A sum of squares for a Heisenberg magnet on a graph of six sites and eight bonds

Site i has spin sᵢ and spin vector Sᵢ (ħ = 1). Enclose the lowest eigenvalue E₀ of
  (a) H = S₁·S₂ + S₁·S₃ + S₁·S₄ + S₂·S₅ + S₃·S₅ + 4S₄·S₅ + 2S₄·S₆ + 4S₅·S₆, with all spins 1/2
  (b) H = S₁·S₂ + S₁·S₃ + 2S₁·S₄ + 2S₂·S₅ + 2S₃·S₅ + 2S₄·S₅ + S₄·S₆ + S₅·S₆, with all spins 1/2

Bounds are rounded outwards (lower ones down, upper ones up). Percentages come from the rounded numbers as printed.

(a) The aim is to write the energy as a constant plus squares A†A, whose means cannot be negative. Write [i j] for 4Sᵢ·Sⱼ. For spins ½, [i j]² = 3 − 2[i j] and [i j][j k] + [j k][i j] = 2[i k]. H is unchanged by the site permutation (2 3). Average the ground state over the group that this generates, and write ≃ between operators that then have equal means. Let K = 4H ≃ 2[1 2] + [1 4] + 2[2 5] + 4[4 5] + 2[4 6] + 4[5 6], and take
  A₁ = 3 + [4 5] + [4 6] + [5 6]
    A₁² = 18 + 6[4 5] + 6[4 6] + 6[5 6]
  A₂ = 5 + [1 2] + [1 3] + [1 4]
    A₂² = 34 + 8[1 2] + 8[1 3] + 8[1 4] + 2[2 3] + 2[2 4] + 2[3 4] ≃ 34 + 16[1 2] + 8[1 4] + 2[2 3] + 4[2 4]
  A₃ = 13 − 2[2 4] + [2 5] + 2[3 4] + [3 5] + 3[4 5] + 3[5 6]
    A₃² = 253 − 54[2 4] + 12[2 5] + 50[3 4] + 36[3 5] + 60[4 5] + 60[5 6] − 6[2 3] − 4[2 4][3 5] − 12[2 4][5 6] + 4[2 5][3 4] + 6[2 6] + 12[3 4][5 6] + 6[3 6] + 18[4 6] ≃ 253 − 4[2 4] + 48[2 5] + 60[4 5] + 60[5 6] − 6[2 3] + 12[2 6] + 18[4 6]
Let W = 6A₁² + 3A₂² + A₃², and compare it with the energy term by term:
operator | coefficient in W | in 24K
[1 2] | 3·16 = 48 | 48
[1 4] | 3·8 = 24 | 24
[2 5] | 48 | 48
[4 5] | 6·6 + 60 = 96 | 96
[4 6] | 6·6 + 18 = 54 | 48
[5 6] | 6·6 + 60 = 96 | 96
[2 3] | 3·2 − 6 = 0 | 0
[2 4] | 3·4 − 4 = 8 | 0
[2 6] | 12 | 0
1 | 6·18 + 3·34 + 253 = 463 | 0
So 24K ≃ W − 463 − 6[4 6] − 8[2 4] − 12[2 6]. As ⟨W⟩ ≥ 0 and each bracket is −3 or 1, 4E₀ ≥ (−463 − 6 − 8 − 12)/24 = −163/8 = −20.375.

For an upper bound, take the state with
  S₂ + S₃ (spin 1) and S₁ coupled to spin 1/2 up, with scalar product −1 and ⟨S₁ᶻ⟩ = −1/6, ⟨S₂ᶻ⟩ = ⟨S₃ᶻ⟩ = 1/3
  S₄ + S₆ (spin 1) and S₅ coupled to spin 1/2 up, with scalar product −1 and ⟨S₄ᶻ⟩ = ⟨S₆ᶻ⟩ = 1/3, ⟨S₅ᶻ⟩ = −1/6
In a group of sites at its largest spin p, Sᵢ acts as sᵢ/p times the group's spin, and an inner bond gives sᵢsⱼ. The moments follow from a rule: if spins p and q are coupled to total spin S with Sᶻ = S, the first has the mean z component [S(S+1) + p(p+1) − q(q+1)]/(2S + 2). A bond between separate factors of the state gives ⟨Sᵢᶻ⟩⟨Sⱼᶻ⟩. This gives ⟨H⟩ = −1/2 − 1/2 + (−1/6)·(1/3) + (1/3)·(−1/6) + (1/3)·(−1/6) + 4·(−1/2) + 2·(1/4) + 4·(−1/2) = −14/3 ≤ −4.6666.

Hence −5.0938 ≤ E₀ ≤ −4.6666, a gap of 9.2% of the trial energy's depth below the spectrum's mean (at 0). Numerically (uncertified) E₀ ≈ −4.9512, so the upper bound has 67% of the slack.

(b) Average as before. Let K = 4H ≃ 2[1 2] + 2[1 4] + 4[2 5] + 2[4 5] + [4 6] + [5 6], and take
  A₁ = 11 + 2[2 5] + 2[3 5] + 2[4 5] + [5 6]
    A₁² = 160 + 36[2 5] + 36[3 5] + 36[4 5] + 20[5 6] + 8[2 3] + 8[2 4] + 4[2 6] + 8[3 4] + 4[3 6] + 4[4 6] ≃ 160 + 72[2 5] + 36[4 5] + 20[5 6] + 8[2 3] + 16[2 4] + 8[2 6] + 4[4 6]
  A₂ = 1 − 2[1 6] − [3 4] − [3 6]
    A₂² = 19 − 12[1 6] − 4[3 4] − 4[3 6] + 4[1 6][3 4] + 4[1 3] + 2[4 6] ≃ 19 − 12[1 6] − 4[2 4] − 4[2 6] + 4[1 6][2 4] + 4[1 2] + 2[4 6]
  A₃ = 3 + [1 4] + [1 6] − [3 4] + [4 6]
    A₃² = 21 + 6[1 4] + 6[1 6] − 8[3 4] + 6[4 6] − 2[1 3] − 2[1 6][3 4] − 2[3 6] ≃ 21 + 6[1 4] + 6[1 6] − 8[2 4] + 6[4 6] − 2[1 2] − 2[1 6][2 4] − 2[2 6]
  A₄ = 11 + 2[1 2] + 2[1 3] + 3[1 4]
    A₄² = 172 + 36[1 2] + 36[1 3] + 48[1 4] + 8[2 3] + 12[2 4] + 12[3 4] ≃ 172 + 72[1 2] + 48[1 4] + 8[2 3] + 24[2 4]
Let W = 2A₁² + 2A₂² + 4A₃² + A₄²:
operator | in W | in 36K
[1 2] | 2·4 + 4·(−2) + 72 = 72 | 72
[1 4] | 4·6 + 48 = 72 | 72
[2 5] | 2·72 = 144 | 144
[4 5] | 2·36 = 72 | 72
[4 6] | 2·4 + 2·2 + 4·6 = 36 | 36
[5 6] | 2·20 = 40 | 36
[2 3] | 2·8 + 8 = 24 | 0
[2 4] | 2·16 + 2·(−4) + 4·(−8) + 24 = 16 | 0
[2 6] | 2·8 + 2·(−4) + 4·(−2) = 0 | 0
[1 6] | 2·(−12) + 4·6 = 0 | 0
[1 6][2 4] | 2·4 + 4·(−2) = 0 | 0
1 | 2·160 + 2·19 + 4·21 + 172 = 614 | 0
So 36K ≃ W − 614 − 4[5 6] − 24[2 3] − 16[2 4]. Thus 4E₀ ≥ (−614 − 4 − 24 − 16)/36 = −329/18 ≥ −18.2778.

For an upper bound, take 4a + 4b + 3c, where a = (1,2)(3,5)(4,6), b = (1,4)(2,5)(3,6), c = (1,3)(2,6)(4,5) are products of singlets (↑↓ − ↓↑)/√2. Between two of them, Sᵢ·Sⱼ is −3/4 or 3/4 times the overlap if their bonds link i to j in an odd or even number of steps, and otherwise 0. So
  ⟨a|H|a⟩ = (3/4)(−1 − 2 − 1) = −3
  ⟨a|b⟩ = 1/4, ⟨a|H|b⟩ = (3/16)(−1 − 1 − 2 − 2 − 2 − 2 − 1 + 1) = −15/8
  ⟨a|c⟩ = 1/4, ⟨a|H|c⟩ = (3/16)(−1 − 1 − 2 − 2 − 2 − 2 − 1 + 1) = −15/8
  ⟨b|H|b⟩ = (3/4)(−2 − 2) = −3
  ⟨b|c⟩ = 1/4, ⟨b|H|c⟩ = (3/16)(−1 − 1 − 2 − 2 − 2 − 2 − 1 + 1) = −15/8
  ⟨c|H|c⟩ = (3/4)(−1 − 2) = −9/4
and ⟨H⟩ = [16·(−3) + 32·(−15/8) + 24·(−15/8) + 16·(−3) + 24·(−15/8) + 9·(−9/4)]/[16 + 32·(1/4) + 24·(1/4) + 16 + 24·(1/4) + 9] = −1065/244 ≤ −4.3647.

Hence −4.5695 ≤ E₀ ≤ −4.3647, a gap of 4.7% of the trial energy's depth below the spectrum's mean (at 0). Numerically E₀ ≈ −4.3894, so the lower bound has 88% of the slack.